Bounds on the spin states of a linear bridge between formally e_g² and e_g³ ions

The cluster has five orbitals and seven electrons, with model parameters in eV:
- ions A and B: orbitals z² and x²−y² at ε = −17.5, with z² raised by 1; U = 8, J = 1
- ligand L: orbital z at ε = −4; U = 4
Each atom has Σ εᵢnᵢ + U Σ nᵢ↑nᵢ↓, plus Kanamori's (U − 5J/2)nᵢnⱼ − 2J Sᵢ·Sⱼ + J(c†ᵢ↑c†ᵢ↓cⱼ↓cⱼ↑ + h.c.) for each pair of its orbitals. The hopping −t Σσ (c†ᵢσ cⱼσ + h.c.) has t = 1 for A(z²)–L(z) and B(z²)–L(z).

E(S) is this finite model's lowest energy with total spin S, measured from −69 eV, the rounded minimum without hopping. Which spin is lowest, and how much of the Hilbert space does a proof need?

Bounds are rounded outwards (lower ones down, upper ones up, after a tiny safety margin that can shift even round values). Differences and percentages come from the printed numbers, and those marked ≤ are rounded up.

Write n(s) for an atom with n electrons and spin s. The atomic multiplets used below are
- A and B: 1(1/2) at −16.5; 2(0) at −27.414 and −24.586; 3(1/2) at −32.5; 4(0) at −30
- L: 0(0) at 0; 1(1/2) at −4; 2(0) at −4

Sort the states of spin S into classes by the multiplet on each atom, merging classes that differ by a symmetry of the bond pattern. If a state's parts have lengths xₖ, then ⟨H⟩ ≥ Σ fₖxₖ² − 2Σ τₖₗxₖxₗ, where fₖ is class k's atomic energy and τₖₗ, for l < k, is the norm of the hopping between two classes. So this comparison matrix's lowest eigenvalue bounds E(S) from below. H also conserves the parity of the electron count in each of {A(z²), L(z), B(z²)}, A(x²−y²) and B(x²−y²), so each parity sector can have its own matrix, and E(S) is at least the least of their bounds. Numerically a lowest state lies in (odd, even, even) for S = 1/2 and 3/2. There the matrix has seven classes for S = 1/2 and one class for S = 3/2.

class | A L B | f | τ to earlier rows, S = 1/2 | τ to earlier rows, S = 3/2 | x² at the bound, S = 1/2 | true weight
1 | 3(1/2) 1(1/2) 3(1/2) | 0 | – | – | 0.874 | 0.874
2 | 3(1/2) 2(0) 2(0) | 5.086 | 1.60 to 1 | no such state | 0.067 | 0.067
3 | 4(0) 0(0) 3(1/2) | 6.5 | 1.73 to 1 | no such state | 0.051 | 0.051
4 | 4(0) 1(1/2) 2(0) | 7.586 | 1.00 to 2, 0.924 to 3 | no such state | 0.003 | 0.003
5 | 3(1/2) 2(0) 2(0) | 7.914 | 0.663 to 1 | no such state | 0.005 | 0.005
6 | 4(0) 1(1/2) 2(0) | 10.414 | 0.383 to 3, 1.00 to 5 | no such state | 0.0002 | 0.0002
7 | 4(0) 2(0) 1(1/2) | 18.5 | 0.383 to 4, 0.924 to 6 | no such state | <10⁻⁵ | <10⁻⁵

With their entries unrounded, the matrices' lowest eigenvalues are at least −0.9124 and −0.0001. Next, keep all states below a cut in f. Alone they give an upper bound. Keeping their coupling to the rest, whose own block is replaced by floors from its comparison matrix, gives a lower bound. For S = 1/2 the cuts keep 2, 8, 16, 34 and 36 of 40 states. The last row is a verified diagonalization, and the others took 0.07 s in all.

method | E(1/2) | E(3/2)
classes by charge alone | ≥ −1.118 | ≥ −0.518
classes by multiplet | ≥ −0.913 | ≥ −0.001
classes by multiplet and parity | ≥ −0.913 | ≥ −0.001
cut at 1 eV | [−0.913, 0.001] | [−0.001, 0.001]
cut at 3 eV | [−0.913, 0.001] | [−0.001, 0.001]
cut at 6 eV | [−0.913, −0.461] | [−0.001, 0.001]
cut at 10 eV | [−0.913, −0.910] | [−0.001, 0.001]
cut at 16 eV | [−0.913, −0.912] | [−0.001, 0.001]
all states | [−0.9123, −0.9122] | [−0.0001, 0.0001]

For S = 1/2 the multiplet bound in the sector shown misses by at most 0.0002 eV. The ground state is a doublet, and the quartet is 912.1 to 912.4 meV higher. Given its upper bound, the rows down to classes by charge alone already exclude the other spin shown.

With every hopping scaled, the bound by multiplet and parity and a numerical eigenvector give these brackets.

factor | E(1/2) | E(3/2) | width/|E(1/2)|
0.25 | [−0.06327, −0.06326] | [−0.00001, 0.00001] | ≤0.02%
0.5 | [−0.24718, −0.24717] | [−0.00001, 0.00001] | ≤0.01%
1.5 | [−1.85176, −1.85137] | [−0.00001, 0.00001] | 0.021%
2 | [−2.9541, −2.9528] | [−0.27492, −0.27491] | 0.044%